Coupled CH₃ and CD₃ tops in 2-methylbut-3-yn-2-ol

In 2-methylbut-3-yn-2-ol (SMILES C#CC(C)(C)O), with the dihedral C(also bonded to C)–C–O–H near 55°, top 1 is a CH₃ on C and top 2 a CD₃ on C. Let φᵢ be top i's angle from the potential's minimum, right-handed about the bond that points out to it. With pᵢ = −i∂/∂φᵢ, yᵢ = 1 − cos 3φᵢ and sᵢ = sin 3φᵢ, the model on the torus is, in cm⁻¹,

H = 5.33p₁² + 2.72p₂² − 0.05p₁p₂ + 722y₁ + 660y₂ + 91y₁y₂ − 103s₁s₂.

The potential was fitted to MP2/def2-TZVP energies of relaxed structures (rms error 7 cm⁻¹), and the kinetic terms come from the moments of inertia; the rounded numbers define H. Each pᵢ is conserved modulo 3. Let E(σ₁,σ₂) be the lowest level with pᵢ ≡ σᵢ, and bound E(0,0), E(1,0), E(0,1), E(1,1) and E(1,−1) well enough to order them. All claims are about this model, not about experiment.

Bounds, including derived ones and the separated tops' levels, are rounded outwards (lower ones down, upper ones up), unless marked ≈. The percentage comes from the printed numbers.

First separate the tops, using −0.05p₁p₂ ≥ −0.025(p₁² + p₂²), 91y₁y₂ ≥ 0 and −103s₁s₂ ≥ −51.5(s₁² + s₂²). Then H ≥ h₁ + h₂, with h₁ = 5.305p₁² + 722y₁ − 51.5s₁² and h₂ = 2.695p₂² + 660y₂ − 51.5s₂². Plane waves with a bounded tail give their two lowest levels from below: h₁ has 119.881 and 355.844 for σ = 0, and 119.881 and 355.844 for σ = ±1; h₂ has 81.436 and 242.634 for σ = 0, and 81.436 and 242.634 for σ = ±1. The sum of the two tops' lowest levels bounds a sector's lowest level. The smaller sum with one top excited, β, bounds its next level.

In every sector the separable bound is 201.317, and β = 362.515.

Against the upper bound E(0,0) ≤ 216.975754 found below, this is 15.7 too low (7.2% of E(0,0), in 400 ms), whereas the product state closest to the last Ritz vector below gives E(0,0) ≤ 217.41, 0.43 higher. Switching on one coupling at a time (uncertified), −0.05p₁p₂ moves the level by −0.0011 and leaves a slack of 0.69; 91y₁y₂ moves the level by 0.56 and leaves a slack of 0.56; −103s₁s₂ moves the level by −0.49 and leaves a slack of 14.

In waves with pᵢ = σᵢ + 3kᵢ, the diagonal is the kinetic energy plus 1473, and the elements for a step in (p₁, p₂) are −406.5 for ±(3, 0), −375.5 for ±(0, 3), 48.5 for ±(3, 3) and −3 for ±(3, −3). Keep |kᵢ| ≤ M. The Ritz vector's mean and variance, evaluated exactly, go into Temple's inequality with β. In the table it first beats the separable bound at M = 4, where it is 217.720 − 817.58/(362.515 − 217.720) ≈ 212.07 for E(0,0). Differences between sectors are taken before the levels' bounds are rounded.

M | E(0,0) | E(1,0) − E(0,0) | E(0,1) − E(0,0) | E(1,1) − E(1,−1) | time
1 | no bound | no bound | no bound | no bound | –
2 | [−40, 264] | [−316, 306] | [−310, 305] | [−327, 327] | 20 ms
3 | [180, 225] | [−47, 45] | [−46, 45] | [−50, 50] | 30 ms
4 | [212.0, 217.8] | [−7, 6] | [−7, 6] | [−8, 8] | 40 ms
5 | [216.54, 217.03] | [−0.6, 0.5] | [−0.7, 0.6] | [−0.7, 0.7] | 70 ms
6 | [216.951, 216.979] | [−0.029, 0.027] | [−0.039, 0.028] | [−0.042, 0.042] | 100 ms
7 | [216.97483, 216.97583] | [−0.0011, 0.0010] | [−0.0017, 0.0011] | [−0.0017, 0.0017] | 200 ms
8 | [216.975729, 216.975755] | [−2.5×10⁻⁵, 2.6×10⁻⁵] | [−4.6×10⁻⁵, 2.7×10⁻⁵] | [−4.8×10⁻⁵, 4.8×10⁻⁵] | 200 ms
9 | [216.975752, 216.975754] | [0.34×10⁻⁶, 1.22×10⁻⁶] | [−9×10⁻⁷, 5×10⁻⁷] | [−10×10⁻⁷, 10×10⁻⁷] | 300 ms
10 | [216.975753, 216.975754] | [7.76×10⁻⁷, 7.88×10⁻⁷] | [−1.2×10⁻⁸, 0.7×10⁻⁸] | [−1.3×10⁻⁸, 1.3×10⁻⁸] | 400 ms
11 | [216.975753, 216.975754] | [7.8221×10⁻⁷, 7.8231×10⁻⁷] | [2.3×10⁻¹⁰, 4.1×10⁻¹⁰] | [−1.3×10⁻¹⁰, 1.3×10⁻¹⁰] | 400 ms
12 | [216.975753, 216.975754] | [7.8225×10⁻⁷, 7.8226×10⁻⁷] | [3.518×10⁻¹⁰, 3.531×10⁻¹⁰] | [−10×10⁻¹³, 10×10⁻¹³] | 700 ms
13 | [216.975753, 216.975754] | [7.8225×10⁻⁷, 7.8226×10⁻⁷] | [3.5270×10⁻¹⁰, 3.5272×10⁻¹⁰] | [−5.0×10⁻¹⁵, 5.0×10⁻¹⁵] | 800 ms

The sign of E(1,0) − E(0,0) is fixed at M = 9, the sign of E(0,1) − E(0,0) is fixed at M = 11 and the sign of E(1,1) − E(1,−1) stays open. The splitting E(1,0) − E(0,0) is 23.451 to 23.452 kHz. For independent tops the splittings would add; here the mean of E(1,±1) departs from that by an amount in [−7×10⁻¹⁵, 7×10⁻¹⁵].

Gaps and ratios use the printed bounds unless stated. Intermediate decimals and uncertified values are each rounded from full precision. The conclusions use the row M = 13.